H beside a point charge of −2 at a separation of 30, lowest π state: a lower bound from the local energy, built term by term

An electron moves around two fixed point charges on the z axis: A, of charge 1, at z = −15, and B, of charge −2, at z = 15. Its distances are a from A and b from B. E is the lowest level with angular momentum 1 about the z axis. In atomic units, without the constant Coulomb energy between A and B,
  H = −∇²/2 + V, with V = 2/b − 1/a.
A large variational calculation gives E ≈ −0.059143 (computed), and the continuum for this symmetry starts at 0. The task is to prove a lower bound without a basis set.

Use the prolate spheroidal coordinates λ = (a + b)/30 and μ = (a − b)/30, and let p = λ² − μ², so that λ ≥ 1, −1 ≤ μ ≤ 1 and V = λ/(15p) + μ/(5p). The lowest state is unique and has no nodes beyond those that its symmetry forces, so it is χ times a function of λ and μ, where χ = x + iy. As ∇²χ = 0, ∇²(χf) = χΔf, where Δf = ∇²f + 2∇χ·∇f/χ. Then
  |∇λ|² = (λ² − 1)/(225p), |∇μ|² = (1 − μ²)/(225p), ∇λ·∇μ = 0, Δλ = 4λ/(225p), Δμ = −4μ/(225p).

The local energy of φ = χ exp(−S) is
  W = Hφ/φ = V + ΔS/2 − |∇S|²/2.
For any state ψ of this form, integration by parts gives ⟨ψ|H − W|ψ⟩ = ∫|∇ψ − ψ∇φ/φ|²/2 ≥ 0, so E ≥ inf W (Barta's inequality). Here S must be finite inside the region. It may have cusps, but no kink across a surface, which would add a delta function to W. W is concave in the coefficients of S, so optimizing them is a convex problem with one constraint for each configuration, and only a few constraints are active. Adding a multiple of f to S changes W at the rate Δf/2 − ∇S·∇f. It can raise the best bound by at most its coefficient times the sum of these rates, weighted by the active constraints' Lagrange multipliers. Limits are for ε → 0⁺. Where W diverges, the constraint is that its leading coefficient is not negative, and the rates are those of that coefficient. The rates use the printed coefficients. Multipliers and optimized values are only computed. The multipliers add up to 1, apart from those where W diverges, and negligible ones are left out. “Proved” means that W ≥ the bound, with its denominators cleared, was verified rigorously for all configurations by Bernstein subdivision. Proved bounds are rounded down, and the gaps and their percentages come from the bounds and E as printed.

Start with S = αλ + βμ, for which
  W = −α²(λ² − 1)/(450p) − β²(1 − μ²)/(450p) + (2α + 15)λ/(225p) + (45 − 2β)μ/(225p).
With β = 8.6 and α = 6.5, E ≥ −0.095 is proved, which leaves a gap of 0.036 to the computed E.
At the optimum, the active constraints are:
  (1) λ = 1/ε + 1, μ = 1 (far away, on the axis, on the side of B): W → −α²/450, multiplier 0.6
  (2) λ = 1, μ = −0.89 (between A and B, 1.7 from A): W = −β²/450 + 800α/18711 + 712β/18711 − 3340/6237, multiplier 0.4
Constraint (2) lies on λ = 1, where
  W = −β²/450 + (2α + 15)/(225(1 − μ²)) + (45 − 2β)μ/(225(1 − μ²)).

Each new term comes from a scan of simple ones, with constants sized from the variational wave function. Every candidate in turn is added, with all the coefficients roughly optimized, and one is picked by how much of the gap it closes, with a penalty for a long Δf. The other candidates shown are sampled afterwards, favouring those that gain, but leaving out any that beat it or nearly tie. Pairs of the candidates shown are tried too, though some may be skipped. A pair is kept only if it looks clearly better than those tried that include the term picked and have no tiny coefficient. The search also tries dropping a term that it added earlier, or changing any constant in it. These tries are reported only when they are adopted.

Round 1. About 40 candidates are tried for a term γf, including these:
  f = ln(1 + λ + μ), Δf = (4(λ − μ)/(1 + λ + μ) + (μ² − λ²)/(1 + λ + μ)²)/(225p).
  f = 1/λ², Δf = −2(3/λ⁴ + 1/λ²)/(225p).
  f = μ², Δf = 2(1 − 5μ²)/(225p).
  f = μ²/(1 + μ²), Δf = (2(1 − 5μ²)/(1 + μ²) + 2(9μ⁴ − 5μ²)/(1 + μ²)² + 8(μ⁴ − μ⁶)/(1 + μ²)³)/(225p).
  f = ln(1 + λ), Δf = (4λ/(1 + λ) − (λ² − 1)/(1 + λ)²)/(225p).
  f = ln(1.5 + μ), Δf = ((μ² − 1)/(1.5 + μ)² − 4μ/(1.5 + μ))/(225p).
With all the coefficients optimized again:
  f | rates at (1), (2) | weighted sum | best γ | bound
  ln(1 + λ + μ) | 0, 0.037 | 0.015 | 2.4 | −0.063
  1/λ² | 0, −0.086 | −0.034 | −1.2 | −0.065
  μ² | 0, 0.0047 | 0.0019 | 0.45 | −0.093
  μ²/(1 + μ²) | 0, −0.00097 | −0.00039 | −1.8 | −0.093
  ln(1 + λ) | 0, 0.021 | 0.0084 | 4.3 | −0.060
  ln(1.5 + μ) | 0, −0.0063 | −0.0025 | −0.28 | −0.094
Keep ln(1 + λ), so that S = αλ + βμ + γ ln(1 + λ).
With γ = 4.3, β = 7.8 and α = 5.2, E ≥ −0.0603 is proved, which leaves a gap of 0.0012.
At the optimum, the active constraints are:
  (1) λ = 1.143, μ = −0.88 (3.9 from A): multiplier 0.97
  (2) λ = 1/ε + 1, μ = 0 (far away, in the midplane): W → −α²/450, multiplier 0.03
Constraint (2) lies on λ = 1/ε + 1, where
  W → −α²/450.

Round 2. About 30 candidates are tried for a term δf, including these:
  f = μ²/(1 + μ²).
  f = μ²/λ, Δf = 2(1/λ − μ²/λ³ − 6μ²/λ)/(225p).
  f = μ⁵, Δf = 4(μ³ − 2μ⁵)/(45p).
  f = μ/(0.5 + λ), Δf = (−4μ/(0.5 + λ) − 4λμ/(0.5 + λ)² + 2μ(λ² − 1)/(0.5 + λ)³)/(225p).
  f = ln(1.5 + μ).
  f = ln(1.5 − μ), Δf = (4μ/(1.5 − μ) − (1 − μ²)/(1.5 − μ)²)/(225p).
With all the coefficients optimized again:
  f | rates at (1), (2) | weighted sum | best δ | bound
  μ²/(1 + μ²) | −0.00045, 0 | −0.00044 | −2.0 | −0.05942
  μ²/λ | 0.0026, 0 | 0.0025 | 0.14 | −0.06004
  μ⁵ | −0.013, 0 | −0.013 | −0.061 | −0.05958
  μ/(0.5 + λ) | −0.00030, 0 | −0.00029 | −0.31 | −0.06019
  ln(1.5 + μ) | −0.0024, 0 | −0.0023 | −0.33 | −0.05957
  ln(1.5 − μ) | −0.00017, 0 | −0.00016 | −6.3 | −0.05927
Keep ln(1.5 − μ), so that S = αλ + βμ + γ ln(1 + λ) + δ ln(1.5 − μ).
With δ = −6.28, γ = 4.3, β = 5.1873 and α = 5.164, E ≥ −0.059269 is proved, which leaves a gap of 0.00013.
At the optimum, the active constraints are:
  (1) λ = 1.144, μ = −0.82 (4.9 from A): multiplier 0.78
  (2) λ = 1.144, μ = −1 (on the axis, 2.2 from A): multiplier 0.19
  (3) λ = 1/ε + 1, μ = 0 (far away, in the midplane): W → −α²/450, multiplier 0.03
Constraint (2) lies on μ = −1, where
  W = 2γλ/(225(1 + λ)(λ² − 1)) − γ/(450(1 + λ)²) + (10β − 4δ − 225)/(1125(λ² − 1)) + (2α + 15)λ/(225(λ² − 1)) − (α + γ/(1 + λ))²/450.

Round 3. About 20 candidates are tried for a term ηf, including these:
  f = ln(1.2 + μ), Δf = ((μ² − 1)/(1.2 + μ)² − 4μ/(1.2 + μ))/(225p).
  f = μ/λ, Δf = −2(μ/λ³ + 3μ/λ)/(225p).
  f = λμ², Δf = 2(λ − 3λμ²)/(225p).
  f = μ⁵.
  f = μ⁴, Δf = 4(3μ² − 7μ⁴)/(225p).
  f = 1/λ².
With all the coefficients optimized again:
  f | rates at (1), (2), (3) | weighted sum | best η | bound
  ln(1.2 + μ) | −0.025, 0.14, 0 | 0.0071 | 0.00042 | −0.059264
  μ/λ | −0.0066, 0.023, 0 | −0.00078 | −0.037 | −0.059240
  λμ² | 0.0154, −0.0648, 0 | −0.0003 | no gain (meaning under about 1% of what is left to gain)
  μ⁵ | −0.0276, 0.144, 0 | 0.0058 | 0.00062 | −0.059263
  μ⁴ | 0.0238, −0.115, 0 | −0.0033 | −0.0013 | −0.059263
  1/λ² | 0.0031, 0.0064, 0 | 0.0036 | 0.027 | −0.059172
Keep 1/λ², so that S = αλ + βμ + γ ln(1 + λ) + δ ln(1.5 − μ) + η/λ².
With η = 0.027, δ = −6.28, γ = 4.394, β = 5.1849 and α = 5.1601, E ≥ −0.059174 is proved, which leaves a gap of 0.000031.

So far, S = 5.1601λ + 5.1849μ + 4.394 ln(1 + λ) − 6.28 ln(1.5 − μ) + 0.027/λ²
gives E ≥ −0.059174. The gap is 0.086% of the first one, and 0.052% of the binding energy. Optimized, all the terms give −0.059172, and leaving out one that was added earlier would give:
  without ln(1 + λ): −0.0640
  without ln(1.5 − μ): −0.06019

The search went further. Those steps are left out, as each gained little or was not proved, but they did lead to a better bound. The best one proved is E ≥ −0.059171, which leaves a gap of 0.000028, and comes from
  S = 5.1601λ + 5.157μ + 4.394 ln(1 + λ) − 6.34 ln(1.5 − μ) + 0.027/λ² − 0.001μ⁴.